Choosing moments to bound the energy of a C₁₂H₁₂ hydrocarbon with one square in the Pariser–Parr–Pople model

The molecule is C₁₂H₁₂, with the SMILES C=CC1=C(C=C)C(C=C)=C1C=C. Its 12 carbons, numbered in that order, have one π orbital each, and the 12 bonds are 1–2–3–4–5–6, 7–8–9, 10–11–12, 3–10, 4–7 and 7–10. The Hamiltonian is H = −Σ tᵢⱼhᵢⱼ + U Σ nᵢ↑nᵢ↓ + Σ Vᵢⱼ(nᵢ − 1)(nⱼ − 1), where hᵢⱼ = Σσ (c†ᵢσ cⱼσ + h.c.) hops along a bond. The hopping tᵢⱼ is 2.6 eV on 1–2, 5–6, 8–9 and 11–12, 2.2 eV on 2–3, 4–5, 7–8 and 10–11, and 2.4 eV on the other bonds, with U = 11.13 eV. The geometry is idealized as flat, with bonds of 1.4 Å, regular rings, radial bonds from the rings and 120° angles in the chains; 1–2–3–4, 7–4–5–6, 10–7–8–9 and 3–10–11–12 are trans. The last sum has each pair of atoms once. At r Å apart, Vᵢⱼ is the Mataga–Nishimoto form U/(1 + Ur/14.4) rounded to 0.01 eV, which at the shortest distances gives 5.35 eV at 1.40 Å, 4.40 eV at 1.98 Å and 3.87 eV at 2.425 Å.

E₀ is the lowest energy of this finite lattice model with 12 π electrons. Which of 11 families of constraints raise a lower bound on it most?

Bounds are rounded outwards (lower ones down, upper ones up). Unless stated otherwise, gaps and percentages come from the printed numbers.

The Hückel levels are ±5.835, ±3.406 (twice), ±2.932, ±1.897 and 0 (twice) eV, so 12 free electrons leave an open shell, with two in the two orbitals at 0 eV, at a total of −34.95 eV. With the interaction, the best determinant found, which breaks spin symmetry with |n↑ − n↓| up to 0.62, gives E₀ ≤ −19.013 eV, and a Lanczos vector of spin 0 over 853,776 determinants gives E₀ ≤ −21.491 eV. Their difference, 2.478 eV, serves as the correlation energy.

A ground state makes the matrix ⟨A†B⟩ positive semidefinite for A, B in any list of operators, and has ⟨A†(Σnᵢ − 12)⟩ = 0, so the least ⟨H⟩ under these conditions is a lower bound. The first list has 1, cᵢσ, nᵢ, nᵢ↑nᵢ↓, cᵢ↑cᵢ↓, the spins Sᵢ and their adjoints. Averaging over spin rotations, particle–hole conjugation and the four permutations of the atoms that preserve H leaves 84 unknown moments, and the bound is −34.951 eV, which up to rounding is no better than dropping the interaction. No state has the optimal moments found. They make atom 2 empty, single and double with probabilities p₀ = 0.000, p₁ = 1.000 and p₂ = 0.000, for which Cauchy–Schwarz limits √(⟨h₁₂⟩² + ⟨h₂₃⟩²) to √(8p₁)(√p₀ + √p₂) = 0.00, yet they have √(1.713² + 0.951²) = 1.96.

At atom 3 the equations of motion are
  [c₃↑, H] = −2.2c₂↑ − 2.4c₄↑ − 2.4c₁₀↑ + 11.13n₃↓c₃↑ + φc₃↑,
  [n₃↓c₃↑, H] = 11.13n₃↓c₃↑ + φn₃↓c₃↑ − 2.2(n₃↓c₂↑ − S⁻₃c₂↓ + c†₂↓c₃↑c₃↓) − 2.4(n₃↓c₄↑ − S⁻₃c₄↓ + c†₄↓c₃↑c₃↓) − 2.4(n₃↓c₁₀↑ − S⁻₃c₁₀↓ + c†₁₀↓c₃↑c₃↓),
where φ = 5.35(n₂ − 1) + 5.35(n₄ − 1) + 5.35(n₁₀ − 1) + 4.4(n₇ − 1) + … is the potential of the other atoms.
They suggest some of these 11 candidates, each taken together with adjoints, spin-rotated images and i ↔ j:
- Hubbard operators: nᵢ↓cᵢ↑ on the 12 atoms
- bond hops: c†ᵢσ cⱼσ′ on the 12 bonds
- bond pairs: cᵢσ cⱼσ′ on the 12 bonds
- spin-dressed electrons: Sᶻᵢcⱼ↑ + S⁻ᵢcⱼ↓ on the 12 bonds
- pair-dressed holes: c†ⱼ↓cᵢ↑cᵢ↓ on the 12 bonds
- spin twists: Sᵢ×Sⱼ on the 12 bonds
- distant charge dressings: nᵢcₖ↑ on the 14 pairs i, k two bonds apart
- distant pairs: cᵢσ cₖσ′ on the 14 pairs i, k two bonds apart
- three-site operators: the spin-½ parts of c†cc, one factor per atom, on the 16 connected triples
- two-site density matrices: ρ ⪰ 0 on the 12 bonds
- stationarity conditions: ⟨[H, A†B]⟩ = 0, true of any eigenstate, for A and B of the form cᵢ↑ or nᵢ↓cᵢ↑

Each round tries every candidate left. The table gives the share of the remaining gap that it closes, and the best is kept. A row ends when its family is kept. We stop after six rounds. Figures for sets whose bounds aren't printed use unrounded values.

candidate | round 1 | round 2 | round 3 | round 4 | round 5 | round 6
Hubbard operators | 74% | 28% | 40% | 13% | 34%
bond hops | 78%
bond pairs | 47% | 10% | 45%
spin-dressed electrons | 0% | 40%
pair-dressed holes | 48% | 9% | 32% | 9% | 19% | 15%
spin twists | 0% | 0% | 2% | 1% | 1% | 0.1%
distant charge dressings | 0% | <0.1% | 0.1% | 0.5% | 6% | 11%
distant pairs | 0% | 0% | 0% | 16% | 11% | 2%
three-site operators | 0% | 27% | 36% | 35%
two-site density matrices | 37% | 1% | 13% | 6% | 6% | 1%
stationarity conditions | 0% | 0% | 0% | 0% | 0% | 0%

round | added | moments | largest block | seconds for the kept set | E₀ ≥ | gap/correlation energy
1 | bond hops | 181 | 13 | 0.2 | −24.392 | 117%
2 | spin-dressed electrons | 239 | 18 | 0.2 | −23.230 | 70%
3 | bond pairs | 265 | 18 | 0.2 | −22.447 | 39%
4 | three-site operators | 867 | 66 | 3.3 | −22.115 | 25%
5 | Hubbard operators | 1007 | 72 | 4.5 | −21.902 | 17%
6 | pair-dressed holes | 1296 | 84 | 6.6 | −21.840 | 14%

The spin-dressed electrons work together with the bond hops: they raise the bound by under 0.001 eV in round 1, but by 1.162 eV in round 2. Once the bond hops are in, the gain from Hubbard operators falls from 9.986 eV to 0.823 eV. Leaving one family out of the final set multiplies its gap by 4.6 (bond hops), 2.6 (spin-dressed electrons), 1.00 (bond pairs), 2.3 (three-site operators), 1.46 (Hubbard operators) and 1.18 (pair-dressed holes).

Here are some uncertified moments of the optima found, beside the symmetry-averaged trial state's. Some spin correlations are left out.

moment | round 1 | round 2 | round 6 | trial state
⟨n₁↑n₁↓⟩ | 0.117 | 0.117 | 0.121 | 0.123
⟨n₂↑n₂↓⟩ | 0.137 | 0.141 | 0.147 | 0.150
⟨n₃↑n₃↓⟩ | 0.112 | 0.123 | 0.133 | 0.134
⟨h₁₂⟩ | 1.512 | 1.515 | 1.546 | 1.590
⟨h₂₃⟩ | 0.898 | 0.868 | 0.809 | 0.743
⟨h₃₄⟩ | 0.998 | 0.924 | 0.849 | 0.843
⟨S₁·S₂⟩ | – | −0.424 | −0.451 | −0.469
⟨S₂·S₃⟩ | – | −0.158 | −0.155 | −0.129
⟨S₃·S₄⟩ | – | −0.173 | −0.268 | −0.264

With the multipliers checked in interval arithmetic, the families kept give −21.840 ≤ E₀ ≤ −21.491 eV.